Ground-state bootstrap of an anharmonic well in a magnetic field

A spinless particle of unit mass and charge moves in ℝ², with ħ = 1, in a uniform field B = 2 across the plane. H = ½(p − A)² + V, with A = ½B(−y, x) and
  V = 0.5x⁴ + 0.5y² + 0.25y⁴ + 0.5x²y − 0.25y.
Bound the ground energy E₀ on both sides.

Bounds, including those on V and trial energies, are rounded outwards (lower ones down, upper ones up). Widths and growth factors come from the printed numbers, and keep two significant digits.

Expanded,
  H = 0.5p_x² + 0.5p_y² − xp_y + yp_x + 0.5x⁴ + 0.25y⁴ + 0.5x²y + 0.5x² + y² − 0.25y.
Means are averaged over the symmetry x → −x with complex conjugation. The equations of motion are
  i[H, x] = p_x + y
  i[H, y] = p_y − x
  i[H, p_x] = p_y − 2x³ − xy − x
  i[H, p_y] = −p_x − y³ − 0.5x² − 2y + 0.25
and stationarity gives
  O = x: ⟨p_x⟩ + ⟨y⟩ = 0
  O = p_y: −⟨p_x⟩ − ⟨y³⟩ − 0.5⟨x²⟩ − 2⟨y⟩ + 0.25 = 0
  O = xy: ⟨xp_y⟩ + ⟨yp_x⟩ − ⟨x²⟩ + ⟨y²⟩ = 0
  O = xp_x: ⟨p_x²⟩ + ⟨xp_y⟩ + ⟨yp_x⟩ − 2⟨x⁴⟩ − ⟨x²y⟩ − ⟨x²⟩ = 0
  O = yp_y: ⟨p_y²⟩ − ⟨xp_y⟩ − ⟨yp_x⟩ − ⟨y⁴⟩ − 0.5⟨x²y⟩ − 2⟨y²⟩ + 0.25⟨y⟩ = 0
No operator lowers the ground energy, so ⟨O†[H, O]⟩ ≥ 0:
  O = x − iy: −⟨xp_y⟩ + ⟨yp_x⟩ + ⟨x²⟩ + ⟨y²⟩ + 1 ≥ 0
  O = p_x + ip_y: −⟨p_x²⟩ − ⟨p_y²⟩ + 2⟨x³p_y⟩ − ⟨y³p_x⟩ − 0.5⟨x²p_x⟩ + ⟨xyp_y⟩ + ⟨xp_y⟩ − 2⟨yp_x⟩ + 0.25⟨p_x⟩ + 3⟨x²⟩ + 1.5⟨y²⟩ + 0.5⟨y⟩ + 1.5 ≥ 0
  O = p_x − ip_y: ⟨p_x²⟩ + ⟨p_y²⟩ − 2⟨x³p_y⟩ + ⟨y³p_x⟩ + 0.5⟨x²p_x⟩ − ⟨xyp_y⟩ − ⟨xp_y⟩ + 2⟨yp_x⟩ − 0.25⟨p_x⟩ + 3⟨x²⟩ + 1.5⟨y²⟩ + 0.5⟨y⟩ + 1.5 ≥ 0
  O = p_x − ix: −⟨p_x²⟩ + ⟨xp_y⟩ − ⟨yp_x⟩ − 2⟨x⁴⟩ − ⟨x²y⟩ + 2⟨x²⟩ + 0.5⟨y⟩ + 1 ≥ 0
  O = p_y − iy: −⟨p_y²⟩ + ⟨xp_y⟩ − ⟨yp_x⟩ − ⟨y⁴⟩ − 0.5⟨x²y⟩ − 0.5⟨y²⟩ + 0.25⟨y⟩ + 1.5 ≥ 0
Products of x and p are Weyl-ordered.

The lowest Landau level and V ≥ −0.031, which a sum of squares proves, give E₀ ≥ 0.969. With mixed moments, H equals 1.31 + v†Gv, where the positive pivots of G's Gaussian elimination show that it is a sum of squares:
  v = (ip_y, p_x, y², x², y, ix, 1), G = [0.5, 0.349, 0.008, 0.156, 0.758, −0.5, −0.0753; 0.349, 0.5, 0, 0, 0.5, −0.672, 0; 0.008, 0, 0.25, 0, 0, −0.001, −0.0785; 0.156, 0, 0, 0.5, 0.25, −0.019, −0.205; 0.758, 0.5, 0, 0.25, 1.157, −0.721, −0.117; −0.5, −0.672, −0.001, −0.019, −0.721, 0.91, 0.009; −0.0753, 0, −0.0785, −0.205, −0.117, 0.009, 0.12], pivots ≈ 0.50, 0.26, 0.25, 0.40, 0.0039, 0.0031, 0.011
So E₀ ≥ 1.31.

By themselves, squares O†O with O above weight 2 add nothing, since their leading terms can't cancel. They count in the rows that impose both ⟨O†O⟩ ≥ 0 and ⟨O†[H, O]⟩ ≥ 0. The weights are 1 for x and y and 2 for each momentum. The table has the least and greatest ⟨H⟩ that the constraints allow, for all O up to a weight, from exactly checked semidefinite duals. The width between them is relative to E₀ − min V ≈ 1.50.

constraints | free moments | lower | upper | width | seconds
squares only | 16 | 1.32 | none | — | 0.02
both, weight 2 | 13 | 1.32 | 1.78 | 0.31 | 0.03
both, weight 3 | 27 | 1.47136 | 1.486 | 0.0098 | 0.1
both, weight 4 | 43 | 1.4723401 | 1.47247 | 8.7×10⁻⁵ | 0.4
both, weight 5 | 70 | 1.47234520 | 1.47234540 | 1.3×10⁻⁷ | 2

A trial state with 46 oscillator states a mode gives E₀ ≤ 1.47234522. With constraints left out at weight 3, each bound's distance from the opposite end of the best interval, [1.47234520, 1.47234522], grows by the factor in brackets:

restriction | lower | upper
momenta appear in no product | 1.4637 (×8.8) | 1.75 (×20)
no O above weight 2 mixes variables | 1.4701 (×2.3) | 1.491 (×1.4)
⟨O†[H, O]⟩ ≥ 0 only to weight 2, stationarity kept | 1.32 (×150) | 1.78 (×23)
⟨O†O⟩ only to weight 2 | 1.33 (×140) | 1.77 (×22)

With ⟨H⟩ at most the trial state's energy, the constraints bound other means, beside uncertified values.

mean of | certified at weight 3 | an optimum with squares only
L = xp_y − yp_x | [0.0066, 0.0111] | 0.011
x² + y² | [0.6066, 0.6116] | 0.71
y | [0.0488, 0.0524] | 0.027
x² − y² | [0.0082, 0.0150] | 0.083
(x² + y²)² | [0.705, 0.721] | 0.50

The trial states (x + iy)ᵐ exp(−(x² + y²)/4v) have energies
  m = 0: 0.25/v + 1.5v + 2.25v² ≤ 1.486 at v = 0.3
  m = 1: 0.5/v − 1 + 3v + 6.75v² ≤ 2.154 at v = 0.27
At B = 0, weight 3 and a trial state put the ground energy in [1.1434, 1.1457], so the diamagnetic shift is in [0.32664, 0.32895]. In other fields, at weight 3:

B | E₀ | ⟨xp_y − yp_x⟩
1 | [1.231, 1.252] | [0.0003, 0.019]
3 | [1.8162, 1.8257] | [0.010, 0.037]
4 | [2.2229, 2.2293] | [0.019, 0.047]